Certifying the spin gap of a nine-site piece of the triangular lattice in the Hubbard model

The sites, with one orbital each, lie on a triangular grid:

   1   2   3
 4   5   6   7   8
               9

The 14 nearest-neighbour bonds are 1–2–3, 4–5–6–7–8–9, 1–4, 1–5, 2–5, 2–6, 3–6, 3–7 and 7–9. The Hamiltonian is H = −t Σ hᵢⱼ + U Σ nᵢ↑nᵢ↓, where hᵢⱼ = Σσ (c†ᵢσ cⱼσ + h.c.) hops along a bond. Here t = 1 and U = 1, so energies are in units of t.

For seven electrons in this finite lattice model, E(S) is the lowest energy with total spin S. Which spin lies lowest, and by how much?

Bounds are rounded outwards (lower ones down, upper ones up). Gaps and percentages come from the rounded numbers.

The one-electron levels are −3.417, −2.229, −1.166, 0.313, 0.493, 1, 1.243, 1.764 and 2, so seven free electrons leave an open shell, with one in the orbital at 0.313. Site by site, the frontier orbital is (0.27, 0.58, −0.12, −0.57, −0.09, −0.24, −0.30, 0.23, 0.23) at 0.313.

S | multiplets | free electrons | E(S) ≤ (numerical eigenvector)
1/2 | 6,048 | −13.31 | −12.101
3/2 | 3,780 | −11.65 | −10.646
5/2 | 720 | −8.42 | −7.866
7/2 | 36 | −3.76 | −3.763

The trial states suggest Δ = E(3/2) − E(1/2) ≈ 1.455, but a positive lower bound on Δ needs a lower bound on E(3/2) above −12.101. We minimize ⟨H⟩ over moments for which ⟨A†B⟩ is a positive semidefinite matrix, and verify the dual solution in interval arithmetic. The sector enters as ⟨A†Z⟩ = 0 for Z = Σnᵢ − 7 and the total Sᶻ − S and S⁺, which annihilate a multiplet's top state. Moments are averaged over the symmetry (8↔9). Rung 0 draws A and B from 1, cᵢσ, nᵢ, nᵢ↑nᵢ↓, cᵢ↑cᵢ↓ and the spins Sᵢ, and each later rung adds a family, all together with adjoints, spin-rotated images and i ↔ j.

rung | added | moments | seconds | E(1/2) ≥ | E(3/2) ≥ | Δ ≥ | Δ ≤
0 | – | 398 and 398 | 0.2 | −13.312 | −11.653 | 0.448 | 2.666
1 | nᵢ↓cᵢ↑ on the 9 sites | 570 and 570 | 0.2 | −12.222 | −10.744 | 1.357 | 1.576
2 | Sᶻᵢcⱼ↑ + S⁻ᵢcⱼ↓ on the 14 bonds | 1732 and 1732 | 4.1 | −12.140 | −10.688 | 1.413 | 1.494
3 | Sᶻᵢcₖ↑ + S⁻ᵢcₖ↓ on the 11 pairs i, k two bonds apart | 3231 and 3231 | 24 | −12.126 | −10.677 | 1.424 | 1.480
4 | c†ᵢσ cⱼσ′ and cᵢσ cⱼσ′ on the 14 bonds | 4480 and 4480 | 56 | −12.120 | −10.663 | 1.438 | 1.474

Rung 0 is the first to prove Δ > 0, and the last bracket is 2.5% as wide as the expected gap. For the other spins, rung 0 without the condition on S⁺ gives E(S) ≥ −8.424 for all S ≥ 5/2. So the ground state is a doublet, and these bounds put every other spin at least 1.438 higher. The differences of each rung's two lower bounds, 1.478, 1.452, 1.449 and 1.457 from rung 1 on, are only estimates. At rung 2, a rotation-invariant mixture with only ⟨S²⟩ ≥ 15/4 has 841 moments and gives E(3/2) ≥ −12.172, a loss of 1.484. Keeping Sᶻ = 3/2 but dropping the condition on S⁺ gives −10.688, with no loss at these digits.

Some uncertified moments at rung 4, beside the symmetry-averaged trial states', are:

moment | S = 1/2, optimum | S = 1/2, trial | S = 3/2, optimum | S = 3/2, trial
⟨Sᶻ₁⟩ | 0.032 | 0.028 | 0.163 | 0.163
⟨Sᶻ₂⟩ | 0.180 | 0.184 | 0.180 | 0.181
⟨Sᶻ₃⟩ | −0.003 | −0.005 | 0.269 | 0.271
⟨Sᶻ₄⟩ | 0.182 | 0.190 | 0.315 | 0.318
⟨Sᶻ₅⟩ | −0.004 | −0.008 | 0.137 | 0.137
⟨Sᶻ₆⟩ | 0.030 | 0.026 | 0.196 | 0.198
⟨Sᶻ₇⟩ | 0.043 | 0.045 | 0.035 | 0.033
⟨Sᶻ₈⟩ | 0.020 | 0.020 | 0.102 | 0.100
⟨h₁₂⟩ | 0.840 | 0.831 | 1.037 | 1.044
⟨h₁₄⟩ | 0.911 | 0.915 | 0.791 | 0.788
⟨h₁₅⟩ | 1.172 | 1.190 | 0.682 | 0.683
⟨h₂₃⟩ | 0.725 | 0.703 | 0.615 | 0.609
⟨h₂₅⟩ | 0.720 | 0.735 | 0.760 | 0.763
⟨h₂₆⟩ | 0.729 | 0.738 | 0.571 | 0.567
⟨h₃₆⟩ | 1.343 | 1.363 | 0.526 | 0.521
⟨h₃₇⟩ | 0.818 | 0.826 | 0.940 | 0.941
electrons per orbital at 0.313 | 0.986 | 1.000 | 0.993 | 0.995
electrons per orbital at 0.493 | 0.027 | 0.011 | 0.993 | 0.996
electrons per orbital at 1.000 | 0.014 | 0.012 | 0.007 | 0.006
electrons per orbital at 1.243 | 0.007 | 0.006 | 0.013 | 0.010
electrons per orbital at 1.764 | 0.005 | 0.005 | 0.006 | 0.005

For other values of U the first rungs give these lower bounds on Δ.

U | E(1/2) ≤ | E(3/2) ≤ | difference | rung 1 | rung 2
−8 | −30.153 | −24.089 | 6.064 | 4.647 | 5.076
−2 | −16.417 | −14.143 | 2.274 | 1.928 | 2.056
2 | −11.108 | −9.808 | 1.300 | 0.993 | 1.181
4 | −9.662 | −8.582 | 1.080 | 0.362 | 0.801
8 | −8.092 | −7.258 | 0.834 | −0.335 | 0.347
16 | −6.867 | −6.242 | 0.625 | −0.767 | 0.005